First stop band of a dielectric stack of three layers

An infinite stack of period 1 has thicknesses d = 0.3, 0.6 and 0.1 and permittivities ε = 2.25, 4 and 6. Let ν be the period over the vacuum wavelength, and λ = (2πν)². At normal incidence −(p u′)′ = λ w u, with p = 1 and w = ε. Bound the edges ν₁ and ν₂ of the first gap.

Bounds are rounded outwards (lower ones down, upper ones up). Percentages come from the printed numbers, and those after “at least” are rounded down.

The edges are the two lowest antiperiodic eigenvalues λⱼ = 1/xⱼ, and by Hadamard's theorem the period's transfer matrix has (2 + tr T)/4 = Π(1 − λxⱼ). A layer with r = d/p, m = wd and φ² = λrm multiplies (u, pu′) by [[cos φ, r sin φ/φ], [−λm sin φ/φ, cos φ]]. The running product T is a power series with exact rational coefficients, shown here cut short and rounded:

through layer | r | m | T₁₁ | T₁₂ | T₂₁ | T₂₂
1 | 0.3 | 0.675 | 1 − 0.10125λ + 0.0017086λ² | 0.3 − 0.010125λ | −0.675λ + 0.022781λ² | 1 − 0.10125λ + 0.0017086λ²
2 | 0.6 | 2.4 | 1 − 1.2263λ + 0.27188λ² | 0.9 − 0.430875λ | −3.075λ + 1.3278λ² | 1 − 1.5413λ + 0.35811λ²
3 | 0.1 | 0.6 | 1 − 1.5638λ + 0.44467λ² | 1 − 0.613λ | −3.675λ + 2.1618λ² | 1 − 2.1113λ + 0.66842λ²

The full, unrounded product has
(2 + tr T)/4 ≈ 1 − 0.91875 λ + 0.2782723 λ² − 0.03348013 λ³ + 0.002151846 λ⁴ − 8.595293×10⁻⁵ λ⁵ + …

The xⱼ are the Green's operator's eigenvalues, all positive, and Newton's identities give its traces sₙ = Σ xⱼⁿ:
s₁ = Σr Σm/4 = 1×3.675/4 = 0.91875
s₂ ≈ 0.91875 s₁ − 0.2782723 × 2 ≈ 0.2875570
s₃ ≈ 0.91875 s₂ − 0.2782723 s₁ + 0.03348013 × 3 ≈ 0.1089707
s₄ ≈ 0.91875 s₃ − 0.2782723 s₂ + 0.03348013 s₁ − 0.002151846 × 4 ≈ 0.04225017
s₅ ≈ 0.91875 s₄ − 0.2782723 s₃ + 0.03348013 s₂ − 0.002151846 s₁ + 8.595293×10⁻⁵ × 5 ≈ 0.01657402

Since x₁ ≤ s₁, ν₁ ≥ 0.166 (Lyapunov, Krein). The ratio sₙ/sₙ₋₁ bounds x₁ from below, being a weighted mean of the xⱼ. Likewise the roots of (s₃ − xs₂)(s₅ − xs₄) = (s₄ − xs₃)² are Ritz values, and bound x₁ and x₂ from below. From these s₂ to s₅, x² − 0.589493x + 0.0764626 ≈ 0, so x₁ ≥ 0.39679 and x₂ ≥ 0.192. Each leaves less of s₅ for the other: x₁⁵ + x₂⁵ ≤ s₅, with x₂ ≤ x₁, gives x₁ ≤ 0.43905 and x₂ ≤ 0.368. The exact traces confirm all four. Without rounding, in terms of ν = 1/(2π√x), and ending at other traces, against a true gap of about 0.029805 (uncertified, from the roots of 2 + tr T):

last trace | ν₁ | ν₂ | share of the gap proved
1 | ≥ 0.166 | ≥ 0.234 | none
2 | [0.217, 0.285] | ≥ 0.258 | none
3 | [0.230, 0.259] | ≥ 0.258 | none
4 | [0.236, 0.256] | [0.260, 0.791] | 13.4%
5 | [0.240, 0.253] | [0.262, 0.363] | 30.2%
6 | [0.2448, 0.2485] | [0.269, 0.287] | 68.8%
7 | [0.24636, 0.24680] | [0.2750, 0.2775] | 94.6%
8 | [0.246536, 0.246582] | [0.27619, 0.27651] | 99.3%
9 | [0.2465547, 0.2465593] | [0.276340, 0.276379] | 99.9%

Nine traces take 25 ms and forbid 0.2465593 < ν < 0.276340, a band 11% as wide as its central frequency. By their upper bounds, the two edges supply at least 45% and 36% of s₁, and 66% and 33% of s₃. The travel time is Σ√(rm) ≈ 0.450 + 1.20 + 0.245, so Bragg's condition gives ν ≈ 0.264, inside the gap.